How a Zeeman field on F polarizes the rest of HSeF

HSeF lies in the yz plane, with z pointing from Se to F and H on the +y side. It has Se–H = 1.48 Å, Se–F = 1.78 Å and ∠HSeF = 95°. Ĥ is the Coulomb Hamiltonian of 14 electrons (30 more are frozen) in 9 orbitals: 12a′² 13a′² 14a′² 5a″² 15a′² 16a′² 6a″² of Hartree–Fock (RHF) in cc-pVDZ, and the 2 virtual combinations closest to the STO-3G space. Its rounded integrals define a finite-basis problem, not the continuum one. Energies are in Eh, with totals counted from E(RHF) = −2499.794 Eh. The Fock levels are 12a′ −1.560 (91% on F), 13a′ −0.932 (73% on Se), 14a′ −0.659 (75% on F), 5a″ −0.647 (93% on F), 15a′ −0.622 (73% on F), 16a′ −0.502 (59% on Se), 6a″ −0.371 (93% on Se), 17a′ 0.184 (73% on Se) and 18a′ 0.316. Percentages are uncertified weights of orbitals on atoms and, below, of vectors in excitations i → a of the RHF determinant (only the largest are listed).

ψ is the lowest of 302 ¹A′ states (in Cs), with energy E₀. Let O_b be the valence spin S_z on atom b, in Löwdin-orthogonalized projections of the valence STO-3G functions. Adding −εO_a to Ĥ, where a is F, changes ⟨O_b⟩ by εR_b to first order. Bound R_b, first when b is H. Bounds are rounded outwards. Widths are taken from the printed bounds; other table entries, intermediate steps and diagnostics use unrounded values.

As an exception, the self-response's ratio to the uncoupled one comes from the printed numbers. Its range is rounded outwards.

R_b = 2⟨f|K⁻¹|g⟩, where K = Ĥ − E₀, and f and g are O_aψ and O_bψ, both triplets. An untimed diagonalization, then verified, supplies ψ and the gap in K ⪰ Δ for each symmetry in which f has a part:
symmetry | states | lowest state | Δ | f consists of | ‖f‖ | ‖g‖ | ⟨f, g⟩
³A′ | 322 | 75% 16a′ → 17a′ | 0.282 | 44% 15a′ → 17a′ and 16% 12a′ → 17a′ | 0.3698 | 0.3906 | −0.0026

For any x and y, with residuals r = f − Kx and s = g − Ky, J = ⟨f, y⟩ + ⟨x, s⟩ is off by ⟨r|K⁻¹|s⟩. As ‖2K⁻¹ − 1/Δ‖ ≤ 1/Δ, R_b lies in 2J + (⟨r, s⟩ ± ‖r‖‖s‖)/Δ (Barnsley–Robinson). With x = y = 0 this is (−0.002562 ± 0.3698×0.3906)/0.282 ≈ [−0.53, 0.51]. Taking x = f/ω, with f's mean excitation energy ω = 0.485, and y likewise, gives −0.0157 + (0.001814 ± 0.2445×0.1290)/0.282 ≈ [−0.13, 0.11]. Later rows make J stationary in larger spaces: the span of O_cψ over all atoms c, or excitations of the determinant. Widths are relative to the uncertified R_b = −0.0150.
x and y | dimension | ms | 2J | centre shift | ± | R_b | relative width | R_a
x = y = 0 | 0 | 0.7 | 0 | −0.009 | 0.512 | [−0.53, 0.51] | 6930% | [0.00, 0.97]
x ∝ f, y ∝ g | 1 | 0.6 | −0.016 | 0.006 | 0.112 | [−0.13, 0.11] | 1600% | [0.56, 0.99]
span of all O_cψ | 2 | 1 | −0.016 | 0.004 | 0.112 | [−0.13, 0.11] | 1600% | [0.56, 0.99]
singles | 10 | 1 | −0.013 | −0.006 | 0.17 | [−0.19, 0.16] | 2330% | [0.64, 0.95]
up to doubles | 72 | 2 | −0.016 | 0.003 | 0.141 | [−0.16, 0.13] | 1930% | [0.66, 0.89]
up to triples | 222 | 3 | −0.01494 | −0.00006 | 0.00149 | [−0.0165, −0.0135] | 20% | [0.7063, 0.7088]

For all atoms, beside the uncertified sum over uncoupled RHF orbitals:
b | bonds from F | ⟨f, g⟩ | uncoupled | x ∝ f, y ∝ g | span of all O_cψ | up to triples | first of all the trial spaces to fix the sign
F | 0 | 0.1367 | 0.225 | [0.56, 0.99] | [0.56, 0.99] | [0.7063, 0.7088] | x ∝ f, y ∝ g
Se | 1 | −0.1342 | −0.216 | [−1.03, −0.52] | [−1.01, −0.52] | [−0.6945, −0.6906] | x ∝ f, y ∝ g
H | 2 | −0.0026 | −0.009 | [−0.13, 0.11] | [−0.13, 0.11] | [−0.0165, −0.0135] | up to triples

Alternation of the sign with the number of bonds provably fails at H. By the best bounds on R_a, the self-response is 3.13 to 3.16 times the uncoupled one.